Delsarte–Yudin and Cohn–Woo three-point bounds for 10 particles on the sphere S³ with the Riesz repulsion 1/r^(3/2)

N = 10 classical particles lie on the unit sphere in ℝ⁴, and r is the chord between two. The energy E sums 1/r^(3/2) over all 45 pairs, and E₀ is its minimum.

Bounds are rounded outwards (lower ones down, upper ones up). The percentages that pairs and triples leave or close come from the printed bounds.

With t = x·y = 1 − r²/2, a pair has f(t) = 1/(2 − 2t)^(3/4). The zonal polynomials of S³ are P₁ = t, P₂ = (4t² − 1)/3, P₃ = 2t³ − t, P₄ = (16t⁴ − 12t² + 1)/5, … By the addition theorem, each structure factor S_k = 1 + (1/5) Σ_pairs P_k(t) is a sum of squares. For h = Σ c_k P_k,
E = 50 c₀ − 5 h(1) + Σ_pairs (f − h) + 5 Σ_(k≥1) c_k S_k,
so E₀ ≥ 50 c₀ − 5 h(1) if h ≤ f and c₁, c₂, … ≥ 0.

Where should h touch f? The uniform moments are ⟨t^j⟩ = 0, 1/4, 0, 1/8, … If S₁ to S_m vanished, a particle's 9 partners would have Σ t^j = 10⟨t^j⟩ − 1 = −1, 3/2, −1, 1/4, … up to j = m. Rule m, the Gauss or Radau quadrature for these sums, puts w partners at each root t of a polynomial. As f's derivatives are nonnegative, its Hermite interpolant there is an h ≤ f. Each has c_k ≥ 0, and proves E₀ ≥ 5 Σ w f. The last column is the rule's own 1 + Σ w P_(m+1)(t), which no real configuration can make negative. All entries are calculated from the unrounded t and w.
m | polynomial | t (w) | f(t) | lower bound | S_(m+1)
1 | 9t + 1 | −1/9 (9) | 0.5494 | 24.72 | −1.9
2 | (t + 1)(16t − 1) | −1 (1.47), 1/16 (7.53) | 0.3536, 0.6241 | 26.094 | −0.94
3 | 10t² + 6t − 1 | −0.736 (2.55), 0.136 (6.45) | 0.3932, 0.6634 | 26.408 | 1.6
At m = 4, the rule has a root outside (−1, 1). Rule 3 has S₅ = 2.4, S₆ = −0.011, S₇ = 0.43, S₈ = 1.4, S₉ = 1.3. Imposing S_k ≥ 0 up to k = 16 gives 26.409.

For an explicit h of degree 3, round the nodes to −0.7, −0.7, 0.1, 0.1 (doubled where h is tangent). Calculated unrounded and shown to 4 decimals, f's divided differences are
order 0: 0.3994, 0.3994, 0.6435, 0.6435
order 1: 0.1762, 0.3051, 0.5362
order 2: 0.1612, 0.2889
order 3: 0.1596
h = 0.3994 + 0.1762(t + 0.7) + 0.1612(t + 0.7)² + 0.1596(t + 0.7)²(t − 0.1)
= 0.5939 + 0.4577t + 0.3687t² + 0.1596t³
= 0.6861 + 0.5375 P₁ + 0.2765 P₂ + 0.0798 P₃.
Here f − h = (t + 0.7)²(t − 0.1)² f⁽⁴⁾(ξ)/24 ≥ 0, h(1) = 1.5799 and E₀ ≥ 26.40.

Could real particles follow rule 3? Call its shells A, B. The polynomials ℓ_a = Σ ℓ_ak P_k that are 1 on shell a and 0 on the others are 0.1559 − 1.1471 P₁, 0.8441 + 1.1471 P₁. Sums of their products would be uniform averages, so a pair in shell c, at t, would carry 10 Σ ℓ_ak ℓ_bk P_k(t)/n_k − ℓ_a(1)δ_bc − ℓ_b(1)δ_ac triangles with the other sides a and b, where n_k = 1, 4 counts harmonics. The table uses the unrounded t and ℓ.
ab on c | Gram determinant | count
AA on A | −1.422 | −0.195
AB on A | 0.046 | 1.745
BB on A | 0.394 | 4.705
AA on B | 0.046 | 0.69
AB on B | 0.394 | 1.86
BB on B | 0.95 | 3.59
The count is negative for AA on A. About one particle, each of its B partners would see others at azimuthal cosines −0.769 (×1.86), 0.12 (×3.59), so (from the unrounded values) their structure factors on S² would start 0, 0, 0.4, 1.57, 2.53, −0.41, first negative at k = 6.

For three distinct particles x, y, z let u = x·y, v = x·z, p = y·z − uv and q = (1 − u²)(1 − v²). The zonal polynomials of the azimuths about x become Q₀ = 1, Q₁ = p, Q₂ = (3p² − q)/2, Q₃ = (5p³ − 3pq)/2, Q₄ = (35p⁴ − 30p²q + 3q²)/8, Q₅ = (63p⁵ − 70p³q + 15pq²)/8, … Averaged over triples, M_k[i, j] = 8⟨u^i v^j Q_k⟩ + ⟨u^(i+j) (1 − u²)^k⟩ is positive semidefinite, by the same addition theorem, and the Gram determinant requires q ≥ p². A semidefinite program adds this up to total degree D, and interval arithmetic verifies its bound.
D | moments | nearest shells t (w) with w > 0.06, uncertified | lower bound | seconds
6 | 22 | −1 (0.4), −0.69 (2), −0.05 (1.9), 0.19 (4.7) | 26.4583 | 0.2
8 | 40 | −0.77 (2.1), −0.23 (0.7), 0.05 (3.7), 0.26 (2.4) | 26.51469 | 0.6
10 | 66 | −1 (0.1), −0.79 (1.7), −0.59 (0.5), 0.01 (4.2), 0.27 (2.5) | 26.52086 | 1.9
12 | 101 | −0.83 (0.8), −0.78 (1.2), 0.001 (4.9), 0.3 (2) | 26.5225893 | 7.7
14 | 146 | −0.81 (2), 0 (5), 0.31 (2) | 26.5226388 | 22

The best of 1000 numerical descents has, numerically, the same distances around every particle. Its pairs lie at t = −0.809 (×10), 0 (×25), 0.309 (×10), where f = 0.3812, 0.5946, 0.7846 (at the unrounded t). Its verified energy gives 26.5226388 ≤ E₀ ≤ 26.5226390. Random positions average 38.83, so the correlation energy (the amount that the upper bound saves) is 12.31. Pairs alone leave 0.92% of the correlation energy. Triples close 43.4% of that at D = 6, 93.0% at D = 8, 98.4% at D = 10, over 99.9% at D = 12 and over 99.9% at D = 14, leaving under 10⁻⁵%.

At D = 8 the gain over pairs (uncertified) falls to 94% without M₀, 38% without M₁ and 71% without M₂. It stays above 95% without any one of q ≥ p², M₃ and M₄. At D = 14, no pair's slack can exceed the gap, so interval bounds on it show that a ground state has every r in [1.167, 1.183], [1.41, 1.419] or [1.895, 1.91].